Ten strictly correlated electrons in a dome-shaped cloud with a Gaussian core

In continuous three-dimensional space, ten electrons have a density ρ that is the sum of a part ∝ exp(−r²), holding 1, and a part ∝ √(1 − r²/100) for r < 10, holding 9. Pairs at distance d repel with w = 1/d. V is the least mean repulsion of any plan, a joint distribution of the 10 positions with density ρ.

Bounds on V and on integrals are rounded outwards (lower ones down, upper ones up), and percentages come from the printed numbers unless stated otherwise. The tangent's constant term is rounded down.

For a closed-form bound, project each position stereographically to a unit vector X in four dimensions, with r = 5.6 on the equator. Then 1/d = cc′/|X − X′| for c² = 11.2/(31.36 + r²). By its tangent in |X − X′|² near 1.5², 1/|X − X′| is at least 0.7037 + 0.2963 X·X′. The pair sums are squares of Σc and ΣcX less self-terms, and a mean square is at least the squared mean. With ∫ρc ≥ 4.061, ∫ρc² ≤ 1.727 and |∫ρcX| ≥ 0.24, this gives V ≥ ½[0.7037(4.061² − 1.727) + 0.2963(0.24² − 1.727)] ≥ 4.94.

Upper bounds. The mean number N(r) within r is 1, 2, … at r = 1.81, 4.10, 5.23, 6.06, 6.76, 7.37, 7.95, 8.52, 9.12. Cut ρ into 2000 thin shells of equal weight, deal them into 200 equally likely configurations, optimize each one's angles and rotate it at random. Placing electrons at N(r) = t, 1 + t, 2 + t, … for 0 < t < 1 gives V ≤ 5.1989, the zigzag t, 2 − t, 2 + t, 4 − t, 4 + t, … gives 5.1731, and annealing the deal gives 5.1720 (5 s).

Lower bounds. Suppose w ≥ g = u(r) + u(r′) + Σ_{l≤L} K_l(r, r′) P_l(cos θ) at all radii and mutual angles θ, where each kernel K_l is positive semidefinite. Summed over all pairs and self-pairs, its term is a sum of squared multipole moments, which average at least those of ρ (zero for l > 0). So V ≥ 9∫ρu + ½∬ρρK₀ − ½Σ∫ρK_l(r, r). A semidefinite program finds g in 18 radial splines, and interval arithmetic checks it everywhere, lowering it slightly where needed. Gaps to the best plan are relative to its repulsion:
L | unknowns | V ≥ | gap | time | g at r = r′ = 6.8
0 | 171 | 3.9993 | 23% | 4 s | 0.0735
1 | 342 | 4.9767 | 3.8% | 5 s | 0.1033 + 0.0418 cos θ
2 | 513 | 5.1294 | 0.82% | 7 s | 0.1125 + 0.0567 cos θ + 0.0177 P₂
3 | 684 | 5.1641 | 0.15% | 7 s | 0.1181 + 0.0668 cos θ + 0.0293 P₂ + 0.0082 P₃
4 | 855 | 5.1642 | 0.15% | 8 s | 0.1179 + 0.0665 cos θ + 0.0290 P₂ + 0.0080 P₃
Terms of g under 0.00005 in size are left out.

So 5.1642 ≤ V ≤ 5.1720. What follows is uncertified. In the best plan, multipole fluctuations account for 19% of the unrounded gap (l = 2) and 4% (l = 3). The rest is any other l, w − g on the plan's pairs, and discretization.

The bound's derivative approximates the Kantorovich potential v = δV/δρ; a trap −v would balance the repulsion. The last three columns are averages over the best plan, for an electron at r and for the count within r:
r | N(r) | ρ | v − v(9.7) | r² × outward force | distance to nearest neighbour | count's variance
0.7 | 0.20 | 0.11 | 0.803 | 0.02 | 4.4 | 0.16
1.2 | 0.62 | 0.046 | 0.774 | 0.10 | 4.1 | 0.24
3.4 | 1.58 | 0.0034 | 0.564 | 1.23 | 4.2 | 0.24
4.8 | 2.57 | 0.0032 | 0.416 | 2.40 | 5.1 | 0.27
5.7 | 3.54 | 0.0030 | 0.326 | 3.16 | 5.6 | 1.11
6.4 | 4.47 | 0.0028 | 0.260 | 3.74 | 6.3 | 0.50
7.1 | 5.55 | 0.0026 | 0.199 | 4.32 | 6.8 | 0.70
7.6 | 6.39 | 0.0024 | 0.157 | 4.74 | 6.8 | 0.49
8.2 | 7.44 | 0.0021 | 0.109 | 5.19 | 7.2 | 0.88
8.8 | 8.48 | 0.0017 | 0.0642 | 5.62 | 7.4 | 0.36
9.4 | 9.41 | 0.0012 | 0.0208 | 6.06 | 8.3 | 0.39
9.7 | 9.78 | 0.00089 | 0 | 6.25 | 7.9 | 0.17

How closely the rounded series for g follow w at r = r′ = 6.8:
θ | w | L = 1 | L = 2 | L = 4
15° | 0.5633 | 0.1437 | 0.1832 | 0.2147
30° | 0.2841 | 0.1395 | 0.1727 | 0.1962
45° | 0.1921 | 0.1329 | 0.1570 | 0.1708
60° | 0.1471 | 0.1242 | 0.1386 | 0.1440
75° | 0.1208 | 0.1141 | 0.1201 | 0.1208
90° | 0.1040 | 0.1033 | 0.1037 | 0.1034
105° | 0.0927 | 0.0925 | 0.0908 | 0.0919
120° | 0.0849 | 0.0824 | 0.0819 | 0.0845
150° | 0.0761 | 0.0671 | 0.0745 | 0.0758
180° | 0.0735 | 0.0615 | 0.0735 | 0.0724

Each program's dual is a relaxed pair distribution. In any plan 10 + 2⟨Σ_{i<j} P_l(cos θ)⟩ is a mean square, but these distributions need to keep it nonnegative only for l ≤ L:
l | L = 1 | L = 2 | L = 4 | plan
1 | 0.5 | 0.3 | 0.2 | 0.2
2 | −31 | 2.0 | 2.0 | 2.2
3 | 22 | −21 | 1.0 | 1.0
4 | 36 | 43 | 9 | 9
5 | −3 | 0.5 | 27 | 25
6 | −7 | 20 | 6 | 8

Some of the plan's configurations, as radii and angles from the outermost, with their repulsion before rounding:
9.9 at 0°, 9.1 at 98°, 8.0 at 128°, 7.5 at 83°, 7.3 at 127°, 5.7 at 147°, 5.1 at 63°, 4.7 at 64°, 4.1 at 59°, 0.54 at 148°: repulsion 5.18
9.3 at 0°, 9.2 at 86°, 8.4 at 98°, 8.3 at 106°, 7.4 at 137°, 5.9 at 149°, 5.4 at 63°, 4.3 at 64°, 3.6 at 61°, 0.84 at 141°: repulsion 5.15
9.3 at 0°, 9.1 at 86°, 8.5 at 98°, 8.0 at 102°, 7.6 at 135°, 6.5 at 150°, 5.0 at 62°, 4.4 at 67°, 3.2 at 59°, 1.1 at 151°: repulsion 5.15
8.9 at 0°, 8.9 at 83°, 8.4 at 138°, 7.1 at 142°, 7.0 at 76°, 6.6 at 73°, 6.6 at 123°, 4.8 at 72°, 2.7 at 49°, 1.3 at 139°: repulsion 5.17
8.8 at 0°, 8.7 at 140°, 8.6 at 140°, 6.9 at 73°, 6.8 at 73°, 6.3 at 114°, 6.2 at 78°, 6.1 at 78°, 2.1 at 163°, 1.6 at 20°: repulsion 5.18